A one-dimensional cluster A₄B with contact forces

The real line holds four bosons A of mass 1 and one particle B of mass 3. H = Σpᵢ²/2mᵢ + Σgᵢⱼδ(xᵢ − xⱼ) over ten pairs (ħ = 1), where g(AA) = −2 and g(AB) = −1. Is A₄B stable, and where is the bottom E of its spectrum?

Decimal bounds, including those on the margin of stability, are rounded outwards (lower ones down, upper ones up). Percentages come from the printed bounds.

A pair of reduced mass μ has the cusp exp(−κ|x|), with κ = −μg: κ(AA) = 2 × 1/2 = 1 and κ(AB) = 1 × 3/4 = 3/4. So A₂ is bound at −½ × 1 × 2 = −1 and AB is bound at −½ × 3/4 × 1 = −3/8.

Hall–Post: the internal kinetic energy is the sum of the pairs' relative ones with weights (mᵢ + mⱼ)/7, and each weight divides that pair's energy. That gives E ≥ −6 × 1/(2/7) − 4 × (3/8)/(4/7) = −189/8 = −23.6250.

Barta: E is at least the least Hψ/ψ of any positive ψ. The product ψ of the ten cusps cancels every δ, and decays in each gap at the rate a = Σκ of the pairs spanning it. With vᵢ = −∂ᵢ ln ψ/mᵢ, the three orderings up to reflection have
ordering | a | v | Hψ/ψ = −Σ½mv² | probability
AAAAB | 15/4, 11/2, 21/4, 3 | −15/4, −7/4, 1/4, 9/4, 1 | −225/32 − 49/32 − 1/32 − 81/32 − 3/2 = −101/8 | 11/24
AAABA | 15/4, 11/2, 21/4, 15/4 | −15/4, −7/4, 1/4, 1/2, 15/4 | −225/32 − 49/32 − 1/32 − 3/8 − 225/32 = −16 | 11/30
AABAA | 15/4, 11/2, 11/2, 15/4 | −15/4, −7/4, 0, 7/4, 15/4 | −225/32 − 49/32 − 49/32 − 225/32 = −137/8 | 7/40
The least value, in AABAA, proves E ≥ −137/8 = −17.1250. The probabilities go as 1/Πa, halved for AABAA with no separate mirror image, and averaging gives E ≤ −293/20 = −14.6500.

The v need not be a gradient. Squaring ∂ᵢ + mᵢvᵢ proves E ≥ −max Σ½mv² whenever the separation speeds of two neighbours, before and after their exchange, add up to at least −2g: 4 for AA and 2 for AB. The optimum rounds to this, with v reversed and negated in mirror images.
ordering | v | Σ½mv²
AAAAB | −4.02, −2.02, −0.02, 1.98, 1.37 | 14.89615
AAABA | −3.78, −1.78, 0.22, 0.68, 3.29 | 14.85825
AABAA | −3.54, −1.54, 0, 1.54, 3.54 | 14.9032
In AAABA, for instance, AA has 2 × 2 = 4, AB has 0.46 + 1.54 = 2 with AABAA and BA has 2.61 − 0.61 = 2 with AAAAB. Hence E ≥ −14.9032.

For an upper bound, let the rate in a gap depend freely on the two groups that it separates: a = 3.7 for A–A₃B, 3.7 for B–A₄, 5.5 for A₂–A₂B and 5.5 for AB–A₃.
ordering | probability | v | Σ½mv² | contacts Σga
AAAAB | 0.4000 | −3.7, −1.8, 0, 1.8, 37/30 | 12.37 | −7.4 − 11 − 11 − 3.7 = −33.1
AAABA | 0.4000 | −3.7, −1.8, 0, 0.6, 3.7 | 15.85 | −7.4 − 11 − 5.5 − 3.7 = −27.6
AABAA | 0.2000 | −3.7, −1.8, 0, 1.8, 3.7 | 16.93 | −7.4 − 5.5 − 5.5 − 7.4 = −25.8
The unrounded entries give E ≤ −14.7673, and sums of 3, 8 and 24 such functions, with identical particles told apart and then symmetrized, give −14.8041, −14.8206 and −14.8262 (11 s).

Against E ≤ −14.8262, relative gaps are 59% for Hall–Post, 16% for Barta and 0.37% for the unrounded v, whose bound is −14.8815 (10 ms). Uncertified, the optimum's multipliers (and the trial state) give probability 0.429 (0.414) to AAABA, 0.345 (0.373) to AAAAB and 0.226 (0.213) to AABAA, while ⟨δ⟩ is 1.86 (1.86) for AA and 1.85 (1.85) for AB.

The same bound on the fragments gives thresholds of −10 for B + A₄, at least −6.8148 for A + A₃B, −35/8 for AB + A₃ and at least −3.3129 for A₂ + A₂B. So A₄B is stable, by at least 4.8262 and at most 4.8815, against B + A₄.